An image state outside a metal in a pressing field

The image charge is 1, so v = 0.25/z. In atomic units H = −½ d²/dz² + V on the continuum z > 0, with a hard wall at 0 and V = −v + 0.01z. Enclose E, the lowest level.

Bounds are rounded outwards (lower ones down, upper ones up), and coefficients so as to lower each tangent and raise the parabola; even an exact value may get a small safety margin. Gaps and percentages come from the printed numbers.

Since V ≥ −0.25/z, the Coulomb level with no nodes, n = 1, gives E ≥ −0.25²/(2·1²) = −1/32. V is convex in 1/z, so it lies above its tangent at z = 3, 0.0599 − 0.3401/z. Hence E ≥ 0.0599 − 0.3401²/(2·1²) ≥ 0.002. V is concave in z², so it lies below the parabola −0.05628 + 0.002268z² that touches at z = 4.7. Its frequency is ω = √0.004536, so E ≤ −0.05628 + 1.5ω ≤ 0.04475.

The positive function ψ = z (z + 33)^(33) exp(−1.25z) has
  Hψ/ψ = V − 0.78125 + 0.25/z + 42.25/(z + 33) − 528/(z + 33)².
Interval arithmetic shows that this exceeds 0.0139 everywhere, so by Barta's theorem E does too.
Some values, each from the unrounded v:
z | V | tangent | parabola | Hψ/ψ
0.1 | −2.50 | −3.34 | −0.0563 | 0.0143
0.4 | −0.621 | −0.790 | −0.0559 | 0.0144
1 | −0.240 | −0.280 | −0.0540 | 0.0146
2 | −0.105 | −0.110 | −0.0472 | 0.0149
3 | −0.0533 | −0.0535 | −0.0359 | 0.0150
4 | −0.0225 | −0.0251 | −0.0200 | 0.0150
6 | 0.0183 | 0.00322 | 0.0254 | 0.0149
10 | 0.0750 | 0.0259 | 0.171 | 0.0157
20 | 0.188 | 0.0429 | 0.851 | 0.0280

Temple's E ≥ ⟨H⟩ − variance/(ρ − ⟨H⟩) needs a floor ρ under all but one level. The tangent at z = 6.4, with n = 2, gives 0.1279 − 0.6597²/(2·2²) ≥ 0.0734. That is used as ρ. The trial φ = z (1 + 0.23z)exp(−0.48z) has Hφ = z (0.0481 − 0.026496z)exp(−0.48z) + (V + 0.25/z)φ, so ⟨H⟩ ≈ 0.06297 − 0.08839 + 0.04063 = 0.01521, the first term being kinetic, with variance 4.86e-5. Subtracting 4.86e-5/0.0582 gives E ≥ 0.01437.

Lehmann's and Ritz's bounds from z (1 + (α − 0.25)z)exp(−αz), with a geometric sequence of α chosen afresh in each row. The moments (uncertified) are Ritz's, and the variance is that of the mixture with the highest Temple bound. Gaps are relative to the last ⟨v⟩.
functions | first α | ratio | ⟨z⟩ | ⟨v⟩ | variance | lower | upper | gap/⟨v⟩ | seconds, given the α
1 | 0.48 | – | 4.06 | 0.0884 | 4.9e-5 | 0.01437 | 0.01521 | 0.0095 | 0.009
2 | 0.54 | 1.3 | 3.98 | 0.0886 | 7.0e-6 | 0.01485 | 0.01498 | 0.0015 | 0.01
3 | 0.39 | 1.3 | 3.95 | 0.0887 | 1.9e-6 | 0.014916 | 0.014947 | 3.5e-4 | 0.02
5 | 0.5 | 1.2 | 3.95 | 0.0887 | 7.9e-8 | 0.0149413 | 0.0149426 | 1.5e-5 | 0.02
8 | 0.4 | 1.2 | 3.95 | 0.0887 | 6.2e-10 | 0.014942479 | 0.014942491 | 1.4e-7 | 0.03

So 0.014942479 ≤ E ≤ 0.014942491. Half of the variance comes from z < 5.0 with one function, and from z < 23 with 8. Relative to ⟨v⟩, the earlier lower bounds fall short of the best upper one by 52% (Coulomb), 15% (tangent) and 1.2% (Barta).

Varying the pressing field:
the pressing field | tangent | parabola | lower | upper
0.0035 | −0.01841 | 0.0106 | −0.012936 | −0.012935
0.007 | −0.0071 | 0.02996 | 0.002684 | 0.002685
0.01 | 0.002 | 0.04475 | 0.014942 | 0.014943
0.014 | 0.0134 | 0.06292 | 0.030198 | 0.030199
0.028 | 0.0495 | 0.11819 | 0.077598 | 0.077600